Five particles on a line with contact forces, of masses 1, 1, 1, 3 and 1

In the 1D continuum (ħ = 1), five particles with masses 1, 1, 1, 3 and 1 have
H = p₁²/2 + p₂²/2 + p₃²/2 + p₄²/6 + p₅²/2 − 2δ(x₁₂) − 2δ(x₁₃) − 4δ(x₁₄) − 3δ(x₁₅) − 2δ(x₂₃) − 4δ(x₂₄) − 3δ(x₂₅) − 4δ(x₃₄) − 3δ(x₃₅) − 2δ(x₄₅).
E is the bottom of the spectrum at zero total momentum, with no exchange symmetry imposed. Here xᵢⱼ = xᵢ − xⱼ.

Final and intermediate bounds are rounded outwards (lower ones down, upper ones up). Percentage gaps come from the printed bounds.

1. Pairs. If the momentum k is conjugate to a separation x, the lowest level of ak² − gδ(x) is −g²/(4a). A sum of such terms is at least the sum of their minima, and repulsions can be dropped. If each particle splits its kinetic energy equally among its pairs, they get a = 1/4, 1/4, 1/6, 1/4, 1/4, 1/6, 1/4, 1/6, 1/4, 1/6, and E ≥ −(3·4/(1/4) + 3·16/(1/6) + 3·9/(1/4) + 4/(1/6))/4 = −117.

2. Local energy. The kinks of ψ = exp(−(1/2)(2|x₁₂| + 2|x₁₃| + 6|x₁₄| + 3|x₁₅| + 2|x₂₃| + 6|x₂₄| + 3|x₂₅| + 6|x₃₄| + 3|x₃₅| + 3|x₄₅|)) cancel every δ. With the particles in a given order, ψ decays along each gap at a rate that sums the coefficients across it. Let Q = Σ (change of rate at a particle)²/(its mass). With rates in units of 1/2, Hψ/ψ = −(1/8)Q. Up to symmetry the orders are
12345: rates 13, 22, 27, 12; Q = 13² + 9² + 5² + 15²/3 + 12² = 494
12354: rates 13, 22, 27, 21; Q = 13² + 9² + 5² + 6² + 21²/3 = 458
12435: rates 13, 22, 19, 12; Q = 13² + 9² + 3²/3 + 7² + 12² = 446
12453: rates 13, 22, 19, 13; Q = 13² + 9² + 3²/3 + 6² + 13² = 458
12534: rates 13, 22, 22, 21; Q = 13² + 9² + 1² + 21²/3 = 398
12543: rates 13, 22, 22, 13; Q = 13² + 9² + 9²/3 + 13² = 446
14235: rates 13, 22, 19, 12; Q = 13² + 9²/3 + 3² + 7² + 12² = 398
14253: rates 13, 22, 19, 13; Q = 13² + 9²/3 + 3² + 6² + 13² = 410
15234: rates 13, 19, 22, 21; Q = 13² + 6² + 3² + 1² + 21²/3 = 362
41235: rates 21, 22, 19, 12; Q = 21²/3 + 1² + 3² + 7² + 12² = 350
By Barta's inequality the worst order, 12345, gives E ≥ −(1/8)·494 = −61.75.

3. The same ψ as a trial state. An order's weight is its relative multiplicity (1 unless marked) over the product of its rates:
Σ weights = 1/92664 + 1/162162 + 1/65208 + 1/70642 + 1/132132 + 1/81796 + 1/65208 + 1/70642 + 1/114114 + 1/105336 ≤ 0.00011400,
Σ weights·Q = 494/92664 + 458/162162 + 446/65208 + 458/70642 + 398/132132 + 446/81796 + 398/65208 + 410/70642 + 362/114114 + 350/105336 ≥ 0.048345,
so E ≤ −(1/8)·0.048345/0.00011400 = −16115/304 ≤ −53.00.

Result: −61.75 ≤ E ≤ −53.00. Relative to the trial state's total binding, 53.00, the gaps are 121% (equal shares) and 16.5% (local energy). Orders equivalent to 12345 hold 9.5% of ψ², and those equivalent to 12435, with the joint largest weight, hold 13.5%.

The same argument bounds each pair of fragments. Their largest Q add up to one of these values, each shown for one split:
2345 and 1: 11² + 7² + 9²/3 + 9² = 278
1235 and 4: 7² + 3² + 1² + 9² = 140
1234 and 5: 10² + 6² + 2² + 18²/3 = 248
345 and 12: 9² + 3²/3 + 6² + 2² + 2² = 128
235 and 14: 5² + 1² + 6² + 6² + 6²/3 = 110
234 and 15: 8² + 4² + 12²/3 + 3² + 3² = 146
123 and 45: 4² + 4² + 3²/3 + 3² = 44
So the break-up threshold is at least −(1/8)·278 = −34.75, and the cluster is bound by at least 18.25.

Second case. Five particles with masses 1, 1, 1, 3 and 1 have
H = p₁²/2 + p₂²/2 + p₃²/2 + p₄²/6 + p₅²/2 − 6δ(x₁₂) − 6δ(x₁₃) − 2δ(x₁₄) + δ(x₁₅) − 6δ(x₂₃) − 2δ(x₂₄) + δ(x₂₅) − 2δ(x₃₄) + δ(x₃₅) − 4δ(x₄₅).

1. Pairs. If each particle splits its kinetic energy equally among its attractive pairs, they get a = 1/3, 1/3, 5/24, 1/3, 5/24, 5/24, 13/24, and E ≥ −(3·36/(1/3) + 3·4/(5/24) + 16/(13/24))/4 = −6681/65 ≥ −102.79.

2. Local energy. The kinks of ψ = exp(−(1/2)(6|x₁₂| + 6|x₁₃| + 3|x₁₄| − |x₁₅| + 6|x₂₃| + 3|x₂₄| − |x₂₅| + 3|x₃₄| − |x₃₅| + 6|x₄₅|)) cancel every δ. With rates in units of 1/2, Hψ/ψ = −(1/8)Q. Up to symmetry the orders are
12345: rates 14, 16, 6, 3; Q = 14² + 2² + 10² + 3²/3 + 3² = 312
12354: rates 14, 16, 6, 15; Q = 14² + 2² + 10² + 9² + 15²/3 = 456
12435: rates 14, 16, 19, 3; Q = 14² + 2² + 3²/3 + 16² + 3² = 468
12453: rates 14, 16, 19, 14; Q = 14² + 2² + 3²/3 + 5² + 14² = 424
12534: rates 14, 16, 23, 15; Q = 14² + 2² + 7² + 8² + 15²/3 = 388
12543: rates 14, 16, 23, 14; Q = 14² + 2² + 7² + 9²/3 + 14² = 472
14235: rates 14, 23, 19, 3; Q = 14² + 9²/3 + 4² + 16² + 3² = 504
14253: rates 14, 23, 19, 14; Q = 14² + 9²/3 + 4² + 5² + 14² = 460
15234: rates 14, 19, 23, 15; Q = 14² + 5² + 4² + 8² + 15²/3 = 376
41235: rates 15, 23, 19, 3; Q = 15²/3 + 8² + 4² + 16² + 3² = 420
By Barta's inequality the worst order, 14235, gives E ≥ −(1/8)·504 = −63.

3. The same ψ as a trial state.
Σ weights = 1/4032 + 1/20160 + 1/12768 + 1/59584 + 1/77280 + 1/72128 + 1/18354 + 1/85652 + 1/91770 + 1/19665 ≤ 0.00054744,
Σ weights·Q = 312/4032 + 456/20160 + 468/12768 + 424/59584 + 388/77280 + 472/72128 + 504/18354 + 460/85652 + 376/91770 + 420/19665 = 963/4508 ≥ 0.21362,
so E ≤ −(1/8)·0.21362/0.00054744 ≤ −48.77.

Result: −63 ≤ E ≤ −48.77. Relative to the trial state's total binding, 48.77, the gaps are 111% (equal shares) and 29.2% (local energy). Orders equivalent to 14235 hold 10.0% of ψ², and those equivalent to 12345, with the largest weight, hold 45.3%.

The same argument bounds each pair of fragments. Their largest Q (0 for one without attraction) add up to one of these values, each shown for one split:
2345 and 1: 8² + 4² + 8² + 12²/3 = 192
1235 and 4: 11² + 1² + 13² + 3² = 300
1234 and 5: 15² + 3² + 3²/3 + 15² = 462
345 and 12: 2² + 7² + 9²/3 + 6² + 6² = 152
235 and 14: 5² + 7² + 2² + 3² + 3²/3 = 90
234 and 15: 9² + 9² = 162
123 and 45: 12² + 12² + 6²/3 + 6² = 336
So the break-up threshold is at least −(1/8)·462 = −57.75, which is too low for −48.77 to prove binding.

Third case. Five particles with masses 1, 1, 1, 1 and 3 have
H = p₁²/2 + p₂²/2 + p₃²/2 + p₄²/2 + p₅²/6 − 3δ(x₁₂) − δ(x₁₃) − δ(x₁₄) + δ(x₁₅) − δ(x₂₃) − δ(x₂₄) + δ(x₂₅) − 6δ(x₃₄) − 3δ(x₃₅) − 3δ(x₄₅).

1. Pairs. If each particle splits its kinetic energy equally among its attractive pairs, they get a = 1/3, 7/24, 7/24, 7/24, 7/24, 1/4, 5/24, 5/24, and E ≥ −(9/(1/3) + 4/(7/24) + 36/(1/4) + 2·9/(5/24))/4 = −9489/140 ≥ −67.78.

2. Local energy. The kinks of ψ = exp(−(1/4)(6|x₁₂| + 2|x₁₃| + 2|x₁₄| − 3|x₁₅| + 2|x₂₃| + 2|x₂₄| − 3|x₂₅| + 12|x₃₄| + 9|x₃₅| + 9|x₄₅|)) cancel every δ. With rates in units of 1/4, Hψ/ψ = −(1/32)Q. Up to symmetry, with relative multiplicities marked ×, the orders are
12345 (×2): rates 7, 2, 19, 12; Q = 7² + 5² + 17² + 7² + 12²/3 = 460
12354 (×2): rates 7, 2, 19, 25; Q = 7² + 5² + 17² + 6²/3 + 25² = 1000
12534 (×2): rates 7, 2, 26, 25; Q = 7² + 5² + 24²/3 + 1² + 25² = 892
13245 (×2): rates 7, 28, 19, 12; Q = 7² + 21² + 9² + 7² + 12²/3 = 668
13254 (×2): rates 7, 28, 19, 25; Q = 7² + 21² + 9² + 6²/3 + 25² = 1208
13425 (×2): rates 7, 28, 25, 12; Q = 7² + 21² + 3² + 13² + 12²/3 = 716
13452 (×2): rates 7, 28, 25, 7; Q = 7² + 21² + 3² + 18²/3 + 7² = 656
13524 (×2): rates 7, 28, 28, 25; Q = 7² + 21² + 3² + 25² = 1124
13542: rates 7, 28, 28, 7; Q = 7² + 21² + 21² + 7² = 980
15234 (×2): rates 7, 25, 26, 25; Q = 7² + 18²/3 + 1² + 1² + 25² = 784
15324 (×2): rates 7, 25, 28, 25; Q = 7² + 18²/3 + 3² + 3² + 25² = 800
31245 (×2): rates 25, 28, 19, 12; Q = 25² + 3² + 9² + 7² + 12²/3 = 812
31254 (×2): rates 25, 28, 19, 25; Q = 25² + 3² + 9² + 6²/3 + 25² = 1352
31425 (×2): rates 25, 28, 25, 12; Q = 25² + 3² + 3² + 13² + 12²/3 = 860
31524: rates 25, 28, 28, 25; Q = 25² + 3² + 3² + 25² = 1268
34125 (×2): rates 25, 26, 25, 12; Q = 25² + 1² + 1² + 13² + 12²/3 = 844
By Barta's inequality the worst order, 31254, gives E ≥ −(1/32)·1352 = −42.25.

3. The same ψ as a trial state.
Σ weights = 2/3192 + 2/6650 + 2/9100 + 2/44688 + 2/93100 + 2/58800 + 2/34300 + 2/137200 + 1/38416 + 2/113750 + 2/122500 + 2/159600 + 2/332500 + 2/210000 + 1/490000 + 2/195000 ≤ 0.0014206,
Σ weights·Q = 920/3192 + 2000/6650 + 1784/9100 + 1336/44688 + 2416/93100 + 1432/58800 + 1312/34300 + 2248/137200 + 980/38416 + 1568/113750 + 1600/122500 + 1624/159600 + 2704/332500 + 1720/210000 + 1268/490000 + 1688/195000 ≥ 1.0099,
so E ≤ −(1/32)·1.0099/0.0014206 ≤ −22.21.

Result: −42.25 ≤ E ≤ −22.21. Relative to the trial state's total binding, 22.21, the gaps are 205% (equal shares) and 90.2% (local energy). Orders equivalent to 31254 hold 0.42% of ψ², and those equivalent to 12345, with the largest weight, hold 44.1%.

The same argument bounds each pair of fragments. Their largest Q (0 for one without attraction) add up to one of these values, each shown for one split:
2345 and 1: 23² + 3² + 3²/3 + 23² = 1070
1245 and 3: 5² + 7² + 15²/3 + 13² = 318
1234 and 5: 16² + 6² + 6² + 16² = 584
345 and 12: 21² + 21² + 6² + 6² = 954
245 and 13: 1² + 12²/3 + 11² + 2² + 2² = 178
234 and 15: 14² + 14² = 392
125 and 34: 3² + 9² + 6²/3 + 12² + 12² = 390
124 and 35: 8² + 8² + 9² + 9²/3 = 236
So the break-up threshold is at least −(1/32)·1070 ≥ −33.44, which is too low for −22.21 to prove binding.